14 free fermions in a dodecomino

· · · A ·
· · B C ·
D E F G ·
H I J K L

A to L are unit squares. Spinless fermions fill the lowest 14 levels λₙ of the continuum −∇² in their union, which has hard walls. Bound each level and the total energy. How sharp is Yang's inequality?

Bounds are rounded outwards (lower ones down, upper ones up). Gaps and percentages come from the printed bounds.

With area 12, the Li–Yau bound on the sum is 2π×14²/12 ≥ 102.6. Cutting the region into rectangles, and freeing each side that isn't entirely wall, lowers every level. A rectangle's levels are π² times the sum of (half-waves/length)² along x and y:

piece | size | hard on | levels/π²
A | 1×1 | left, right, top | 1 + (1/2)² = 5/4; too high: 1 + (3/2)² = 13/4
BC | 2×1 | left, right | (1/2)² + 0 = 1/4; 1 + 0 = 1; (1/2)² + 1 = 5/4; too high: 1 + 1 = 2
DEHI | 2×2 | left, bottom, top | (1/4)² + (1/2)² = 5/16; (3/4)² + (1/2)² = 13/16; (1/4)² + 1 = 17/16; (3/4)² + 1 = 25/16; too high: (5/4)² + (1/2)² = 29/16
FGJK | 2×2 | bottom | 0 + (1/4)² = 1/16; (1/2)² + (1/4)² = 5/16; 0 + (3/4)² = 9/16; (1/2)² + (3/4)² = 13/16; 1 + (1/4)² = 17/16; 0 + (5/4)² = 25/16; 1 + (3/4)² = 25/16; too high: (1/2)² + (5/4)² = 29/16
L | 1×1 | right, bottom, top | (1/2)² + 1 = 5/4; too high: (3/2)² + 1 = 13/4

Hard partitions raise every level:

piece | size | levels/π²
AC | 1×2 | 1 + (1/2)² = 5/4; 1 + 1 = 2; too high: 1 + (3/2)² = 13/4
B, L | 1×1 | 1 + 1 = 2; too high: 1 + 2² = 5
DEFGHIJK | 4×2 | (1/4)² + (1/2)² = 5/16; (1/2)² + (1/2)² = 1/2; (3/4)² + (1/2)² = 13/16; (1/4)² + 1 = 17/16; (1/2)² + 1 = 5/4; 1 + (1/2)² = 5/4; (3/4)² + 1 = 25/16; (5/4)² + (1/2)² = 29/16; 1 + 1 = 2; (1/4)² + (3/2)² = 37/16; too high: (1/2)² + (3/2)² = 5/2

Crouzeix–Raviart levels μₙ on triangles of diameter at most h give 1/λₙ ≤ 1/μₙ + (0.1893h)² (Liu). This proves λ₁₈ ≥ 24.3, which lets the Lehmann–Goerisch method turn 17 piecewise polynomial Ritz functions into lower bounds. Level by level, there are four lower bounds and two upper ones:

n | ≥ cut | ≥ enclosing 5×4 box | ≥ Liu | ≥ Lehmann | ≤ Ritz | ≤ partitioned
1 | 0.61 | 1.01 | 2.47 | 2.49194 | 2.49196 | 3.09
2 | 2.46 | 2.19 | 4.16 | 4.18976 | 4.18977 | 4.94
3 | 3.08 | 2.86 | 5.98 | 6.04108 | 6.04110 | 8.02
4 | 3.08 | 4.04 | 7.35 | 7.43830 | 7.43833 | 10.49
5 | 5.55 | 4.16 | 9.62 | 9.73924 | 9.73929 | 12.34
6 | 8.01 | 5.94 | 10.92 | 11.06788 | 11.06794 | 12.34
7 | 8.01 | 6.02 | 11.49 | 11.63325 | 11.63330 | 12.34
8 | 9.86 | 6.93 | 11.93 | 12.07615 | 12.07620 | 15.43
9 | 10.48 | 7.13 | 13.66 | 13.84279 | 13.84286 | 17.89
10 | 10.48 | 8.78 | 14.75 | 14.96420 | 14.96430 | 19.74
11 | 12.33 | 9.10 | 16.32 | 16.58693 | 16.58706 | 19.74
12 | 12.33 | 10.26 | 17.70 | 17.98709 | 17.98750 | 19.74
13 | 12.33 | 10.48 | 19.14 | 19.48738 | 19.48835 | 19.74
14 | 15.42 | 11.44 | 19.35 | 19.73918 | 19.73922 | 22.83

Below, bracketing sums the cut and partitioned columns, and the finer Liu row and the last row sum theirs. The other rows are separate runs. Rows with a polynomial degree use Lehmann–Goerisch and Ritz, on meshes that are plain or graded towards the re-entrant corners. Liu's totals are compared with the last upper bound.

method | size | total ≥ | total ≤ | gap/upper | time
bracketing | 5 and 4 pieces | 114 | 199 | 43% | –
Liu, h = 0.50 | 270 edges | 137.3 | – | 18% | 40 ms
Liu, h = 0.13 | 4536 edges | 164.8 | – | 1.5% | 0.5 s
degree 2 | 79 functions | no bound, as Ritz value 17 is 27.62 | 180.2 | – | 6 ms
degree 3 | 190 functions | 154 | 169 | 8.9% | 20 ms
degree 3, graded | 496 functions | 160.2 | 167.7 | 4.5% | 40 ms
degree 5, graded | 2296 functions | 167.2851 | 167.2872 | 0.0013% | 0.1 s

In the plane, Yang's second inequality limits each level to three times the mean of those before it. For n = 2 to 14, the Ritz values make that at most 7.48, 10.1, 12.8, 15.2, 18.0, 20.5, 22.6, 24.3, 26.2, 28.1, 30.1, 32.1, 34.1. It comes closest at n = 5, where Lehmann's bound is 64% of the limit.